Landau levels with both Rashba and Dresselhaus coupling

An electron in the continuum plane has H = ½π² + 0.2(σ_xπ_y − σ_yπ_x) + 0.8(σ_xπ_x − σ_yπ_y) − 0.2σ_z, with π = p + (−y, x) for a field B = 2, Pauli matrices σ and ħ = m = e = 1. With n the Landau index, the parity (−1)ⁿσ_z is conserved. Enclose E, the lowest Landau level of parity −1.

Bounds, including intermediate ones, are rounded outwards (lower ones down, upper ones up). Relative gaps and percentages come from the printed numbers.

The state (n, σ_z) has energy 2(n + ½) − 0.2σ_z. The Rashba term joins (n, ↑) to (n + 1, ↓), with the squared element 2·2·0.2²(n + 1) = 0.16(n + 1). The Dresselhaus term joins (n, ↓) to (n + 1, ↑), with 2.56(n + 1). The sector is a chain with energies aᵢ and bonds bᵢ from i to i + 1:
i | n, spin | aᵢ | bᵢ²
0 | 0, ↓ | 1.2 | 2.56
1 | 1, ↑ | 2.8 | 0.32
2 | 2, ↓ | 5.2 | 7.68
3 | 3, ↑ | 6.8 | 0.64
4 | 4, ↓ | 9.2 | 12.8
5 | 5, ↑ | 10.8 | 0.96
6 | 6, ↓ | 13.2 | 17.92
7 | 7, ↑ | 14.8 | 1.28

Completing the square on the lowering operator leaves 1 − 0.2 − 0.08 = 0.72 for ↑ and 1 + 0.2 − 1.28 = −0.08 for ↓, so H ≥ −0.08.

Cutting the chain gives upper bounds. For lower bounds, Cauchy–Schwarz trades each bond b of the tail for shifts −w and −b²/w of its two sites. If the tail then stays above ε, there are at most as many levels below ε as negative pivots dᵢ = aᵢ − ε − bᵢ²/dᵢ₊₁.

Keep 3 sites, with w alternating between 1.3 and 0.083 from b₂ on. Site 3 becomes 6.8 − 0.083 − 7.68/1.3 ≥ 0.8093, and site 4 becomes 9.2 − 1.3 − 0.64/0.083 ≥ 0.1891. Every two sites these rise by 0.062 and 0.14. At ε = 0.1869:
  d₂ = 5.0131 − 1.3 ≈ 3.7131
  d₁ = 2.6131 − 0.32/3.7131 ≈ 2.5269186
  d₀ = 1.0131 − 2.56/2.5269186 ≈ 0.0000084
With no negative pivots, E ≥ 0.1869. The plain cut at ε = 0.1933 has
  d₂ = 5.0067
  d₁ = 2.6067 − 0.32/5.0067 ≈ 2.542786
  d₀ = 1.0067 − 2.56/2.542786 ≈ −0.000070
With one negative pivot, E ≤ 0.1933.

Keep 6 sites, with w alternating between 0.082 and 1.3 from b₅ on. Site 6 becomes 13.2 − 1.3 − 0.96/0.082 ≥ 0.19268292, and site 7 becomes 14.8 − 0.082 − 17.92/1.3 ≥ 0.93338461. Every two sites these rise by 0.098 and 0.062. At ε = 0.18769720:
  d₅ = 10.6123028 − 0.082 ≈ 10.5303
  d₄ = 9.0123028 − 12.8/10.5303 ≈ 7.796763
  d₃ = 6.6123028 − 0.64/7.796763 ≈ 6.5302175
  d₂ = 5.0123028 − 7.68/6.5302175 ≈ 3.8362317
  d₁ = 2.6123028 − 0.32/3.8362317 ≈ 2.528887609
  d₀ = 1.0123028 − 2.56/2.528887609 ≈ 0.0000000030
With no negative pivots, E ≥ 0.18769720. The plain cut at ε = 0.18769732 has
  d₅ = 10.61230268
  d₄ = 9.01230268 − 12.8/10.6123 ≈ 7.806155
  d₃ = 6.61230268 − 0.64/7.806155 ≈ 6.5303161
  d₂ = 5.01230268 − 7.68/6.5303161 ≈ 3.83624935
  d₁ = 2.61230268 − 0.32/3.83624935 ≈ 2.528887873
  d₀ = 1.01230268 − 2.56/2.528887873 ≈ −0.000000011
With one negative pivot, E ≤ 0.18769732.

In exact arithmetic, with gaps relative to the cyclotron energy 2:
sites | first w | lower | upper | relative gap | seconds
1 | 1.3 | −0.2 | 1.3 | 0.75 | 0.03
2 | 0.089 | 0.186 | 0.212 | 0.013 | 0.03
3 | 1.3 | 0.1869 | 0.1933 | 0.0032 | 0.03
4 | 0.083 | 0.187696 | 0.187787 | 4.6e-5 | 0.03
5 | 1.3 | 0.187696 | 0.187710 | 7.0e-6 | 0.03
6 | 0.082 | 0.18769720 | 0.18769732 | 6.0e-8 | 0.03

The eigenstate's weights on sites 0 to 5 are about 0.7089, 0.2837, 0.0062, 0.0011, 1.2e-5 and 1.4e-6 (uncertified). They give ⟨σ_z⟩ ≈ −0.430. Second-order perturbation theory from site 0 gives 1.2 − 2.56/1.6 ≈ −0.400, which is below the best lower bound by 29% of 2.

The first three levels of each parity:
parity | level | lower | upper
+1 | 1 | 0.67286 | 0.67287
+1 | 2 | 1.67787 | 1.67788
+1 | 3 | 4.56490 | 4.56491
−1 | 1 | 0.18769 | 0.18770
−1 | 2 | 2.91665 | 2.91666
−1 | 3 | 3.93515 | 3.93516
The ground level has parity −1, and the first gap lies between 0.48516 and 0.48518, against 0.4 without spin–orbit coupling.